Casimir bounds for Fe₇ as a sawtooth chain of 3 triangles

All 7 sites are Fe³⁺ (s = 5/2). H = Σ J Sᵢ·Sⱼ over 9 bonds (model values, cm⁻¹):
J = 60 on 1–2, 3–4, 4–5, 6–7
J = 10 on 1–3, 2–3, 3–5, 5–6, 5–7
Bound E₀, the lowest of its 279,936 energies, by splitting H into solvable pieces.

Bounds are rounded outwards (lower ones down, upper ones up). Gaps come from the printed bounds.

If H is a sum of pieces, E₀ is at least the sum of their lowest eigenvalues. S(A) sums the spins on the sites A, so S(A)² = Σ s(s+1) + 2Σ Sᵢ·Sⱼ. Two such spins of sizes a and b, coupled to c (written a ⊗ b → c), have S(A)·S(B) = [c(c+1) − a(a+1) − b(b+1)]/2. Images are under the 8 symmetries generated by (6 7), (1 2) and (1 6)(2 7)(3 5).

Minimizing each bond, E₀ ≥ −4×60×(5/2)×(5/2 + 1) − 5×10×(5/2)×(5/2 + 1) = −2537.5. That would need S₃·S(1,2,4,5) = −4×8.75 = −35, below its minimum −27.5.

A star is a site with some of its neighbours. A linear program shares the couplings among stars:
  5 S₃·S(1,2,4,5) ≥ −5×(5/2)×(10 + 1) = −137.5; likewise S₅·S(3,4,6,7)
  5 S₁·S(2,3) ≥ −5×(5/2)×(5 + 1) = −75; likewise S₂·S(1,3), S₆·S(5,7) and S₇·S(5,6)
  55 S₄·S(3,5) ≥ −55×(5/2)×(5 + 1) = −825
  50 S₁·S₂ ≥ −50×(5/2)×(5/2 + 1) = −437.5; likewise S₆·S₇
Pairs in several pieces get their full J: 50 + 2×5 = 60 on 1–2; 2×5 = 10 on 1–3, 3–5; 55 + 5 = 60 on 3–4 (and pairs equivalent by symmetry). So E₀ ≥ −2×137.5 − 4×75 − 825 − 2×437.5 = −2275. No weights do better: ⟨Sᵢ·Sⱼ⟩ = −8.75 on 1–2, 6–7; −6.25 on 1–3, 2–3, 5–6, 5–7; −7.5 on 3–4, 3–5, 4–5 obeys all such inequalities at this energy. But it makes S(3,4,5)² = 26.25 + 2×(−3×7.5) = −18.75, below its minimum 0.75.

Adding triangles:
  5 S(1,2,3)² ≥ 5×(1/2)×(3/2) = 3.75; likewise S(5,6,7)²
  5 S(3,4,5)² ≥ 5×(1/2)×(3/2) = 3.75
  50 S₄·S(3,5) ≥ −50×(5/2)×(5 + 1) = −750
  50 S₁·S₂ ≥ −50×(5/2)×(5/2 + 1) = −437.5; likewise S₆·S₇
Pairs in several pieces get their full J: 50 + 10 = 60 on 1–2, 3–4 (and pairs equivalent by symmetry). Subtract the squares' s(s+1) terms, 45×8.75 = 393.75. So E₀ ≥ 2×3.75 + 3.75 − 750 − 2×437.5 − 393.75 = −2007.5.

S(A)², S(B)² and S(A)·S(B) commute, so mixed pieces are solvable too, bonded or not:
  10 S₃·S(1,2) + 30 S(1,2)² is least at 5/2 ⊗ 0 → 5/2: 10×0 + 30×0 = 0 [2 images]
  60 S₄·S(3,5) + 5 S(3,5)² is least at 5/2 ⊗ 5 → 5/2: 60×(−15) + 5×30 = −750
Subtract the squares' s(s+1) terms, 130×8.75 = 1137.5. So E₀ ≥ −750 − 1137.5 = −1887.5.

Any state's mean energy bounds E₀ from above. A collinear state with 2, 4, 6 down frustrates 1–3, 3–5, 5–7 and gives −4×375 − 2×62.5 + 3×62.5 = −1437.5. In a coupled state Sᵢ acts as gᵢS(A) (projection theorem), with g = 1 at first. Joining A to B adds the energy K times the product S(A)·S(B), where K = Σ J gᵢgⱼ over the bonds between them:
  Align S(3,5) to 5: g = 1/2, inner bonds 10×6.25 = 62.5.
  S₆ with S₇, 5/2 ⊗ 5/2 → 0: product (0 − 8.75 − 8.75)/2 = −8.75, K = 60, energy −525.
  S₁ with S₂, 5/2 ⊗ 5/2 → 0: product (0 − 8.75 − 8.75)/2 = −8.75, K = 60, energy −525.
  S(3,5) with S₄, 5 ⊗ 5/2 → 5/2: product (8.75 − 30 − 8.75)/2 = −15, K = 2×60×(1/2) = 60, energy −900.
So E₀ ≤ 62.5 − 2×525 − 900 = −1887.5, with S = 5/2 carried by S(3,4,5).

method | certified E₀ | relative gap to −1887.5
9 bonds | ≥ −2537.5 | 34%
+ 27 stars | ≥ −2275.0 | 21%
+ 3 triangles | ≥ −2007.5 | 6.4%
3 pieces as above | ≥ −1887.5 | 0
SDP, ⟨O†O⟩ ≥ 0 for O linear in the spins (7 moments, <0.1 s) | ≥ −2027.1 | 7.4%
SDP, O quadratic (61 moments, <0.1 s) | ≥ −1887.544 | 0.0023%
collinear | ≤ −1437.5 | 24%
coupled | ≤ −1887.5 | 0

The bounds meet: E₀ = −1887.5 cm⁻¹ exactly, and the coupled state minimizes every piece of the last split at once.